Dicke model of 2 + 2 + 1 qubits with a direct dipole coupling

Qubits with Pauli matrices X, Y, Z form groups of N = 2, 2 and 1, and Σₛ sums over group s. They couple to an untruncated mode through q = a + a† and yₛ = ΣₛXᵢ/√Nₛ. In units of a's quantum,
H = a†a + 0.25Σ₁Zᵢ + 0.5Σ₂Zᵢ + 2Σ₃Zᵢ + 0.2qy₁ + 0.25qy₂ + 0.6qy₃ − 0.25y₁².
Enclose the ground energy E over all spin sectors, and ⟨q²⟩.

Bounds are rounded outwards (lower ones down, upper ones up), and product states' energies are rounded up. Gaps come from the printed numbers.

With |A|² = A†A, a†a = |a − a†|²/4 + q²/4 − 1/2, so the commuting coordinates x = (q, y₁, y₂, y₃) have the potential xᵀKx/4, with K = [1, 0.4, 0.5, 1.2; 0.4, −1, 0, 0; 0.5, 0, 0, 0; 1.2, 0, 0, 0]. The qubits' splittings are Δ = 0.5, 1, 4. If each group were an oscillator (Holstein–Primakoff), the squared frequencies would be the eigenvalues of diag(1, 0.5, 1, 4)(K + diag(0, 0.5, 1, 4)), so z⁴ − 17.75z³ + 22.41z² + 1.8675z − 2.84 = 0 and z ≈ −0.349, 0.367, 1.36, 16.4. A negative root means that ⟨X⟩ = 0 is unstable at large N, so there is no estimate. A product state with ⟨X⟩ = 0.821, 0.361, 0.312, and each mode in its best Gaussian state, gives E ≤ −3.835. Ritz's method on 234 permutation-symmetric states about ⟨X⟩ = 0 gives E ≤ −4.022, a gain of C ≈ 0.187.

From below, subtract |A|²/4 for one operator A on each mode and each qubit, as if the ground state were a Gaussian in x.
For a: A = (a − a†) + 0.81q + 0.452y₁ + 0.307y₂ + 0.268y₃. Its commutator leaves (0.81 − 1)/2 = −0.095.
For a qubit of group 1: A = −icY + 1.194(X − y₁/√2) + (0.204q + 0.45y₁ − 0.057y₂ − 0.014y₃)/√2. Its own X has the weight 1.194 + (0.45 − 1.194)/2 = 0.822, so c = 0.5/0.822 ≈ 0.60827 makes the commutator supply 0.25Z. In the sum over the group, Σ(X − y/√N)² = N − y² and its cross terms cancel, so the group costs 2(c² + 1.194²)/4 ≤ 0.898.
For a qubit of group 2: A = −icY + 1.062(X − y₂/√2) + (0.274q − 0.113y₁ + 1.014y₂ − 0.016y₃)/√2. Its own X has the weight 1.062 + (1.014 − 1.062)/2 = 1.038, so c = 1/1.038 ≈ 0.96339, and the cost is 2(c² + 1.062²)/4 ≤ 1.028.
For the single qubit: A = −icY + 0.476q − 0.056y₁ − 0.032y₂ + 2.082y₃, with c = 4/2.082. Adding 2.1²(y₃² − 1)/4 = 0 makes its cost (c² + 2.1²)/4 ≤ 2.026.
Let W's rows be the linear forms in x that end each A. What is left of K is
K + diag(0, 1.194², 1.062², 2.1²) − WᵀW = [0.000632, −0.000302, 0.000354, −0.000872; −0.000302, 0.002927, −0.000324, −0.000052; 0.000354, −0.000324, 0.001126, −0.000226; −0.000872, −0.000052, −0.000226, 0.003].
That is positive semidefinite, with the nonzero pivots 6.3e-4, 0.0028, 9.2e-4, 0.0017, so E ≥ −0.095 − 0.898 − 1.028 − 2.026 = −4.047.

With more digits, and with parts of W left out:
restriction | lower bound | gap/C | time
no x in the mode's A (adiabatic) | −4.350 | 1.8 | 10 ms
W diagonal | −5.506 | 7.9 | 10 ms
no q in the qubits' A | −4.360 | 1.8 | 10 ms
no y in the mode's A | −4.218 | 1.0 | 10 ms
no restriction | −4.044 | 0.12 | 10 ms

Re-optimized squares give H + 0.05q² ≥ −3.944 and H − 0.05q² ≥ −4.204. Subtracting E ≤ −4.022 and dividing shows 1.56 ≤ ⟨q²⟩ ≤ 3.64 in the ground state, where a's vacuum has 1.

With one thing changed, and C taken afresh in each row:
change | product state's ⟨X⟩ | its energy | oscillator estimate | E | gap/C
mode–qubit couplings × 0.25 | 0.201, 0.003, 0.002 | −3.75010 | unstable | [−3.81855, −3.81838] | 0.0025
× 0.5 | 0.406, 0.024, 0.02 | −3.75203 | unstable | [−3.84948, −3.84855] | 0.0096
× 0.75 | 0.619, 0.105, 0.089 | −3.7647 | unstable | [−3.9120, −3.9077] | 0.030
× 1.5 | 0.965, 0.863, 0.823 | −4.840 | unstable | [−5.051, −4.902] | 2.4
× 2 | 0.988, 0.958, 0.943 | −7.130 | unstable | [−7.298, −7.150] | 7.4
each N × 4 | 0.916, 0.391, 0.339 | −15.172 | unstable | [−15.354, −15.282] | 0.65
each N × 20 | 0.928, 0.395, 0.343 | −75.711 | unstable | [−75.885, −75.818] | 0.63